Pairing of 16 active spin-½ fermions in an evenly spaced ladder of 4-fold levels: quasi-spin bounds

The model keeps six levels at ε = 0, 1, 2, 3, 4, 5 (in model units), with room for 2, 2, 2, 2, 2, 2 time-reversed pairs. Of the 16 spin-½ fermions, one in level 2 and one in level 3 stay unpaired (seniority 2), and their fixed energy 3 is left out. With p_j pairs in level j, and S₊ = Σ S_j₊ creating a pair in any state,
H = 2 p₂ + 4 p₃ + 6 p₄ + 8 p₅ + 10 p₆ − G S₊S₋, G = 0.25.
Bound the lowest energy E in this sector.

Bounds are rounded outwards (lower ones down, upper ones up), and the terms that go into them to the safe side. Gaps come from the printed numbers, unless stated otherwise.

Blocking leaves Ω = 2, 1, 1, 2, 2, 2 places for 7 pairs. The levels are quasi-spins 1, 1/2, 1/2, 1, 1, 1, with S_j₊S_j₋ = p_j(Ω_j − p_j + 1). The Fermi sea p = (2, 1, 1, 2, 1, 0) gives E ≤ 26 − 0.25·(2·1 + 1·1 + 1·1 + 2·1 + 1·2) = 24. The total quasi-spin is ≤ 5, so its Casimir gives S₊S₋ ≤ 7·4 = 28 and E ≥ 26 − 0.25·28 = 19. The state φ that attains 28 fills each level to 7/10, and has energy (7/10)·54 − 7 ≤ 30.800.

Pair vibrations (RPA). Close the lowest four levels, with six pairs and energy 18. Let b = S_j₋/√Ω_j above and S_j₊/√Ω_j below. Then b†b is at most the number of excitations and [b, b†] ≤ 1, so Bogoliubov's sum of squares for true bosons, if stable, still bounds H from below. Give the bosons the coupling 0.17, and bound the other 0.08 of G by the Casimir. The modes solve
2/z + 1/(z − 2) + 1/(z − 4) + 2/(z − 6) + 2/(8 − z) + 2/(10 − z) = 1/0.17.
At z = 7.2933 the left side is at most 0.27423 + 0.18892 + 0.30365 + 1.54644 + 2.83006 + 0.73891 < 1/0.17, so this chemical potential is stable, and the roots below that are ≤ 0.3019, 2.1838, 4.1929 and 6.7004. Their shifts from the closed levels give the zero-point energy, and the extra pair counts at the chemical potential, so E ≥ 18 + 7.2933 − (0.3019 − 0) − (2.1838 − 2) − (4.1929 − 4) − (6.7004 − 6) − 0.08·28 ≥ 21.674.

Cauchy–Schwarz. Here the hole ordering S₊S₋ = S₋S₊ + 4 does better. With weights w = 0.0528, 0.0335, 0.0457, 0.1443, 0.3411, 0.3826 of sum 1, S₋S₊ ≤ Σ S_j₋S_j₊/w_j, so H ≥ Σ f_j(p_j) − 1 with convex f_j:
f₁ = −(0.25/0.0528)(p + 1)(2 − p), increments 0, 9.470
f₂ = 2 p − (0.25/0.0335)(p + 1)(1 − p), increments 9.463
f₃ = 4 p − (0.25/0.0457)(p + 1)(1 − p), increments 9.470
f₄ = 6 p − (0.25/0.1443)(p + 1)(2 − p), increments 6.000, 9.465
f₅ = 8 p − (0.25/0.3411)(p + 1)(2 − p), increments 8.000, 9.466
f₆ = 10 p − (0.25/0.3826)(p + 1)(2 − p), increments 10.000, 11.307
The 7 smallest increments end at 9.470 (next: 9.470) and give p = (2, 1, 0, 2, 2, 0), so E ≥ 0 + 2 − 5.4705 + 12 + 16 − 1.3069 − 1 ≥ 22.222.

Two-level pieces. Write H as a sum of five pieces, each with one step of the spectrum and a share of G, so that E is at least the sum of their minima. With q pairs above level k, a piece is tridiagonal in q, for two quasi-spins that Perron–Frobenius makes maximal.
k | piece | quasi-spins | q | lowest ≥
1 | 2 q − 0.0025 S₊S₋ | 1, 4 | 5 to 7 | 9.9448
2 | 2 q − 0.0025 S₊S₋ | 3/2, 7/2 | 4 to 7 | 7.9523
3 | 2 q − 0.0325 S₊S₋ | 2, 3 | 3 to 6 | 5.4539
4 | 2 q − 0.1225 S₊S₋ | 3, 2 | 1 to 4 | 0.3840
5 | 2 q − 0.09 S₊S₋ | 4, 1 | 0 to 2 | −1.4089
Piece 1 has diagonal (9.945, 11.95, 13.965) and off-diagonal −0.0025·(6, √28). Shifted by −9.9448, its pivots are 0.000200, 0.880, 4.0 > 0.
Piece 2 has diagonal (7.9525, 9.9525, 11.9625, 13.9825) and off-diagonal −0.0025·(√45, √48, √21). Shifted by −7.9523, its pivots are 0.000200, 0.594, 4.01, 6.0 > 0.
Piece 5 has diagonal (−1.26, 0.2, 2.02) and off-diagonal −0.09·(√28, 6). Shifted by 1.4089, its pivots are 0.149, 0.0857, 0.028 > 0.
Summing all five, E ≥ 22.326.

Barta. No off-diagonal element of H is positive, so E is at least the least local energy Hψ/ψ of any ψ > 0. With the amplitude Π x_j^p_j on each placement of the 7 pairs, Hψ/ψ = Σ 2ε_j p_j − G[7 + (Σ p_j/x_j)(Σ (Ω_j − p_j) x_j)]. For x = 1, 0.79, 0.59, 0.44, 0.2, 0.087, the five lowest of the 40 fillings p and the highest are
(1, 1, 1, 0, 2, 2): 42 − 0.25·(7 + 36.9493·1.88) ≥ 22.883
(0, 0, 1, 2, 2, 2): 52 − 0.25·(7 + 39.2289·2.79) ≥ 22.887
(2, 1, 1, 2, 1, 0): 26 − 0.25·(7 + 14.5062·0.374) ≥ 22.893
(2, 1, 0, 0, 2, 2): 38 − 0.25·(7 + 36.2544·1.47) ≥ 22.926
(0, 1, 1, 1, 2, 2): 48 − 0.25·(7 + 38.222·2.44) ≥ 22.934
(0, 1, 1, 2, 2, 1): 44 − 0.25·(7 + 29.00045·2.087) ≥ 27.119
So E ≥ 22.883.

The projected BCS state (S₁₊ + 0.78 S₂₊ + 0.55 S₃₊ + 0.33 S₄₊ + 0.11 S₅₊ + 0.041 S₆₊)⁷|blocked⟩/7! has a squared norm of about 7.32×10⁻⁵, the t⁷ coefficient of (1 + t)² (1 + 0.6084 t) (1 + 0.3025 t) (1 + 0.1089 t)² (1 + 0.0121 t)² (1 + 0.001681 t)². It has ⟨p⟩ ≈ 1.99, 0.988, 0.976, 1.87, 1.01, 0.170 and, from unrounded values, Σ 2ε_j⟨p_j⟩ ≤ 26.88731 and ⟨S₊S₋⟩ ≥ 14.11367, so E ≤ 26.88731 − 0.25·14.11367 ≤ 23.3589. Barta's least and greatest local energies Hψ/ψ for a converged ψ > 0 (40 components, 20 ms) give 23.3340 ≤ E ≤ 23.3341, with ⟨p⟩ ≈ 1.98, 0.987, 0.976, 1.87, 1.03, 0.152. That upper bound is a gain of 0.6659 on the sea, of which this projected state misses 3.7%.

The column G = 0.25 gives the gap from each lower bound above to 23.3341, as a share of that gain. The other two use their own gains, and retuned, unrounded bounds.
method | G = 0.0625 | G = 0.25 | G = 1 | time
Casimir | 3854% | 651% | 82% | <1 ms
bosons | 59% | 249% | 58% | 0.2 s
Cauchy–Schwarz | 856% | 167% | 59% | 70 ms
two-level pieces | 566% | 151% | 12% | 0.1 s
Barta | 212% | 68% | 4.7% | 0.1 s